Borromean windows of AABC and its parts, in Gaussian wells

Particles move in the three-dimensional continuum at zero total momentum, with H = Σkᵢpᵢ² + gΣxᵢⱼ v(rᵢⱼ), p = −i∇ and v(r) = −exp(−r²). Here k = ħ²/2m is 1/5 for A, 1 for B and 1 for C, and x is 0.17 for AA, 1 for AB, 0.7 for AC and 0 for BC. Like particles are bosons. For AAB, AAC, ABC and AABC, numbered as written, bound the critical g above which H has negative spectrum. Which can be bound while none of their parts is?

Bounds are rounded outwards (lower ones down, upper ones up), which can only narrow a proved window. The table's ratios come from the printed bounds, and are also rounded outwards.

Counting nodes at zero energy shows that p² + gv first binds at g₀ ∈ [2.684, 2.6841]. So a pair binds at g₀(kᵢ + kⱼ)/x, which is in [6.315, 6.316] for AA, [3.220, 3.221] for AB and [4.601, 4.602] for AC.
If the kinetic energy T is at least Σaᵢⱼpᵢⱼ², with each pᵢⱼ conjugate to rᵢⱼ, then H ≥ 0 for g ≤ g₀ min(a/x). The naive shares (kᵢ + kⱼ)/(number of bodies − 1) drop each pair's overall motion, and Hall and Post's (kᵢ + kⱼ)(mᵢ + mⱼ)/Σm do not. Better still, take a simplex with squared edges Dᵢⱼ, put (Dⱼₗ − Dᵢₗ)/2Dᵢⱼ of each spectator's pₗ into pᵢⱼ, match T whenever pᵢ = −pⱼ and the rest vanish, and tune D until a is nearly proportional to x. Shares and their equations are exact rationals, used unrounded, and decimals of a/x are rounded down. In the other direction, a trial state has negative energy above g = ⟨T⟩/⟨−Σxv⟩.

AAB. For AA and AB, the naive a/x = (20/17, 3/5) gives 1.610, and Hall and Post's (2.139, 0.6545) gives 1.756. Edges D₁₂ = 24 and D₁₃ = 31 give p₁₂ = (p₁ − p₂)/2 and p₁₃ = (p₁ − p₃)/2 + (7/62)p₂. Matching needs
a₁₂ + 0.2997 a₁₃ ≈ 0.4
(1/4) a₁₂ + 1.3757 a₁₃ ≈ 1.2
so T = 0.14656 p₁₂² + 0.84568 (p₁₃² + p₂₃²). Now a/x ≥ (0.8621, 0.8456), and nothing binds up to 2.269. A Gaussian with ⟨r²⟩ ≈ (2.43, 3.07) has ⟨T⟩ ≤ 1.376 and ⟨Σxv⟩ ≤ −0.4160, so its energy is negative from g = 3.308.

AAC. For AA and AC, the naive a/x = (20/17, 6/7) gives 2.300, and Hall and Post's (2.139, 0.9350) gives 2.509. Edges D₁₂ = 12 and D₁₃ = 17 give p₁₂ = (p₁ − p₂)/2 and p₁₃ = (p₁ − p₃)/2 + (5/34)p₂. Matching needs
a₁₂ + 0.2491 a₁₃ ≈ 0.4
(1/4) a₁₂ + 1.4187 a₁₃ ≈ 1.2
so T ≈ 0.1980 p₁₂² + 0.8110 (p₁₃² + p₂₃²). Now a/x ≥ (1.164, 1.158), and nothing binds up to 3.108. A Gaussian with ⟨r²⟩ ≈ (2.31, 3.14) has ⟨T⟩ ≤ 1.357 and ⟨Σxv⟩ ≤ −0.2995, so its energy is negative from g = 4.531.

ABC. For AB and AC, the naive a/x = (3/5, 6/7) gives 1.610, and Hall and Post's (36/35, 72/49) gives 2.760. Better, C's motion relative to AB has the kinetic coefficient 7/6, which its own pairs can share, and that holds them unbound up to g₀ × (7/6)/0.7 ≥ 4.473. So AB's bound, 3.220, applies to ABC too.

AABC. For AA, AB and AC, the naive a/x = (0.7843, 2/5, 4/7) gives 1.073, and Hall and Post's (1.960, 3/5, 6/7) gives 1.610. Edges D₁₂ = 42, D₁₃ = 55, D₁₄ = 275 and D₃₄ = 302 give p₁₂ = (p₁ − p₂)/2, p₁₃ = (p₁ − p₃)/2 + (13/110)p₂ + (27/110)p₄, p₁₄ = (p₁ − p₄)/2 + (233/550)p₂ + (247/550)p₃ and p₃₄ = (p₃ − p₄)/2 + (55/151)(p₁ + p₂). Matching needs
a₁₂ + 0.2916 a₁₃ + 0.0117 a₁₄ ≈ 0.4
(1/4) a₁₂ + 1.3821 a₁₃ + 0.0032 a₁₄ + 0.0184 a₃₄ ≈ 1.2
(1/4) a₁₂ + 0.0810 a₁₃ + 1.8531 a₁₄ + 0.7469 a₃₄ ≈ 1.2
1.1114 a₁₃ + 1.8015 a₁₄ + a₃₄ ≈ 2
so T ≈ 0.1482 p₁₂² + 0.8399 (p₁₃² + p₂₃²) + 0.5878 (p₁₄² + p₂₄²) + 0.007521 p₃₄². Now a/x ≥ (0.8720, 0.8399, 0.8397), and nothing binds up to 2.253. A Gaussian with ⟨r²⟩ ≈ (1.98, 2.67, 5.12, 6.53) has ⟨T⟩ ≤ 2.126 and ⟨Σxv⟩ ≤ −0.6307, so its energy is negative from g = 3.371.

Sums of correlated Gaussians (their number and time in brackets) give upper bounds. A cluster also has negative spectrum once any part of it does, which gives the better upper bound 3.221 for ABC (from AB). The last column is the critical g relative to the g at which one of the cluster's pairs first binds, so it is at most 1.
cluster | critical g ≥ | ≤, small basis | ≤, large basis | ratio
AAB | 2.269 | 2.707 (8, 0.1 s) | 2.699 (32, 0.9 s) | [0.704, 0.839]
AAC | 3.108 | 3.721 (8, 0.1 s) | 3.708 (32, 0.9 s) | [0.675, 0.806]
ABC | 3.220 | 3.234 (8, 0.07 s) | 3.227 (32, 0.5 s) | [0.999, 1.000]
AABC | 2.253 | 2.711 (10, 0.2 s) | 2.699 (48, 3.4 s) | [0.699, 0.839]
AAB is bound with no bound part for 2.699 < g ≤ 3.220. AAC is bound with no bound part for 3.708 < g ≤ 4.601. ABC has exactly the critical g of AB, and so no window. AABC has negative spectrum before any pair does, but AAB is only excluded up to 2.269, so which of them binds first is undecided.